Cutting picene into fragments: lower bounds in the Hubbard model

The molecule is C₂₂H₁₄, with the SMILES c1ccc2c(c1)ccc1c2ccc2c3ccccc3ccc21. Its 22 carbons, numbered in that order, have one π orbital each, and the 26 bonds are 1–2–3–4–5–6, 7–8–…–22, 1–6, 4–10, 5–7, 9–22, 13–22 and 14–19. The Hamiltonian is H = −t Σ hᵢⱼ + U Σ nᵢ↑nᵢ↓, where hᵢⱼ = Σσ (c†ᵢσ cⱼσ + h.c.) hops along a bond. Here t = 1 and U = 8, so energies are in units of t.

We bound E₀, the lowest energy of this finite lattice model with 22 π electrons, using interacting pieces of at most six atoms.

Bounds are rounded outwards (lower ones down, upper ones up, after a tiny safety margin that can shift even round values). Gaps and percentages come from the printed numbers.

From above, the best determinant found, which breaks spin symmetry with |n↑ − n↓| up to 0.94, gives −6.357 and a matrix-product state of bond dimension 300 gives E₀ ≤ −8.196, with a hopping energy of −15.7. For a lower bound, put xᵢ = nᵢ − 1 and qᵢ = xᵢ²/2. Since Σxᵢ = 0, the on-site terms equal 8Σqᵢ. If H is cut into pieces, E₀ is at least the sum of their lowest eigenvalues, each taken over all electron numbers N and spins S (Anderson's bound).

Start with the stars (an atom and its neighbours). Each term is shared equally among those of the 22 pieces that contain it. Like pieces share a row.

piece | how many | N, S | energy ≥
−(1/2)(h₁₂ + h₂₃) + (8/3)(q₁ + q₂ + q₃) | 4 | 3, 1/2 | −0.4988
−(1/2)(h₁₆ + h₅₆) + (8/3)(q₁ + q₆) + 2q₅ | 10 | 3, 1/2 | −0.5282
−(1/2)(h₃₄ + h₄₅ + h₄,₁₀) + (8/3)q₃ + 2(q₄ + q₅ + q₁₀) | 6 | 4, 1 | −0.7844
−(1/2)(h₄₅ + h₅₆ + h₅₇) + 2(q₄ + q₅) + (8/3)(q₆ + q₇) | 2 | 4, 1 | −0.7546

So E₀ ≥ −4×0.4988 − 10×0.5282 − 6×0.7844 − 2×0.7546 = −13.4928. The pieces' ground states disagree: ⟨h₃₄⟩ is 0.78 in {3, 4, 5, 10} but 1.03 in {2, 3, 4} (the symmetry-averaged trial state has 0.59), and ⟨q₄⟩ is 0.050 in {2, 3, 4} but 0.115 in {3, 4, 5, 10} (the trial state has 0.050). Moving a little of a term to the piece where it contributes the higher energy raises the sum.

The next table tunes the shares, then adds a free-electron piece that spans the whole graph (its minimum is −Σ|one-electron levels|), and then lets overlapping pieces trade terms Sᵢ·Sⱼ, xᵢxⱼ and longer hops that cancel in the sum.

pieces | how many | atoms in each | equal | tuned | free piece | trades | gap/hopping energy | seconds
bonds | 26 | 2 | −24.32 | −24.12 | −21.43 | −21.43 | 84% | 2.2
stars | 22 | 3–4 | −13.50 | −10.56 | −10.56 | −10.51 | 15% | 4.1
connected triples | 38 | 3 | −15.06 | −12.61 | −12.61 | −12.57 | 28% | 4.9
hexagons | 5 | 6 | −11.36 | −11.24 | −11.24 | −11.24 | 19% | 5.8
connected sets of four | 65 | 4 | −14.62 | −10.11 | −10.11 | −9.78 | 10% | 37
bonds with all their neighbours | 26 | 4–6 | −12.80 | −9.60 | −9.60 | −9.32 | 7.2% | 50

For the bonds with all their neighbours, the three steps remove 70%, 0% and 6% of the equal shares' gap. The stars end above the hexagons, although the latter have up to six atoms.

Here is a whole certificate on the bonds with all their neighbours, with the shares from the column “tuned” rounded. Three pieces are left with no terms. Copies are images under the twofold symmetry of H. A piece's slack is its mean in the symmetry-averaged trial state less its bound.

piece | copies | N, S | energy ≥ | slack
−0.25h₁₂ − 0.45h₂₃ − 0.15h₃₄ + 0.3q₁ + 3.4q₂ + 2.5q₃ − 0.05q₄ | 2 | 4, 0 | −0.355 | 0.042
−0.4h₁₂ − 0.2h₁₆ − 0.25h₂₃ + 2.8q₁ + 3.7q₂ + 0.35q₃ | 2 | 4, 0 | −0.321 | 0.033
−0.35h₁₂ − 0.65h₁₆ − 0.3h₅₆ + 4.7q₁ + 0.55q₂ − 0.1q₅ + 4.8q₆ | 2 | 4, 0 | −0.511 | 0.057
−0.15(h₁₆ + h₅₇) − 0.1h₄₅ − 0.3h₅₆ + 0.2q₁ + 1.8q₅ + 2.4q₆ + 0.25q₇ | 2 | 5, 1/2 | −0.259 | 0.042
−0.3h₂₃ − 0.65h₃₄ − 0.35(h₄₅ + h₄,₁₀) + 0.35q₂ + 4.9q₃ + 5.25q₄ + 0.25q₅ + 0.15q₁₀ | 2 | 5, 1/2 | −0.585 | 0.096
−0.05(h₃₄ + h₄,₁₀ + h₅₆ + h₅₇) − 0.1h₄₅ + 0.05(q₃ + q₆ + q₇) + 0.7q₄ + 0.65q₅ | 2 | 6, 0 | −0.120 | 0.024
−0.15h₃₄ − 0.1(h₄₅ + h₉,₁₀ + h₁₀,₁₁) − 0.25h₄,₁₀ + 0.2q₃ + 1.9q₄ + 0.05q₅ + 1.55q₁₀ + 0.15q₁₁ | 2 | 6, 0 | −0.258 | 0.055
−0.35(h₄₅ + h₅₆) − 0.8h₅₇ − 0.5h₇₈ − 0.05q₄ + 5.35q₅ + 0.75q₆ + 7.05q₇ + 0.65q₈ | 2 | 5, 1/2 | −0.717 | 0.104
0.2q₉ + 0.15q₁₀ | 2 | 2, 0 or 2, 1 | −0.001 | 0.018
−0.35h₄,₁₀ − 0.4h₉,₁₀ − 0.9h₁₀,₁₁ − 0.5h₁₁,₁₂ + 0.25(q₄ + q₉) + 5.85q₁₀ + 7.25q₁₁ + 0.6q₁₂ | 2 | 5, 1/2 | −0.789 | 0.124
−0.5h₇₈ − 0.95h₈₉ − 0.45(h₉,₁₀ + h₉,₂₂) + 0.65q₇ + 7.25q₈ + 6.45q₉ + 0.3q₁₀ + 0.25q₂₂ | 2 | 5, 1/2 | −0.884 | 0.144
−0.05(h₈₉ + h₉,₁₀ + h₁₃,₂₂ + h₂₁,₂₂) − 0.1h₉,₂₂ + 0.1(q₈ + q₂₁) + 0.85(q₉ + q₂₂) | 1 | 6, 0 | −0.097 | 0.021

So E₀ ≥ −2×0.355 − 2×0.321 − 2×0.511 − 2×0.259 − 2×0.585 − 2×0.120 − 2×0.258 − 2×0.717 − 2×0.001 − 2×0.789 − 2×0.884 − 0.097 = −9.697. The slacks of all copies add up to 1.499, which is this certificate's gap up to rounding, and 19% of that lies in the piece on {7, 8, 9, 10, 22} and its image. The best entry in the table of all the cuts gives −9.32 ≤ E₀ ≤ −8.196.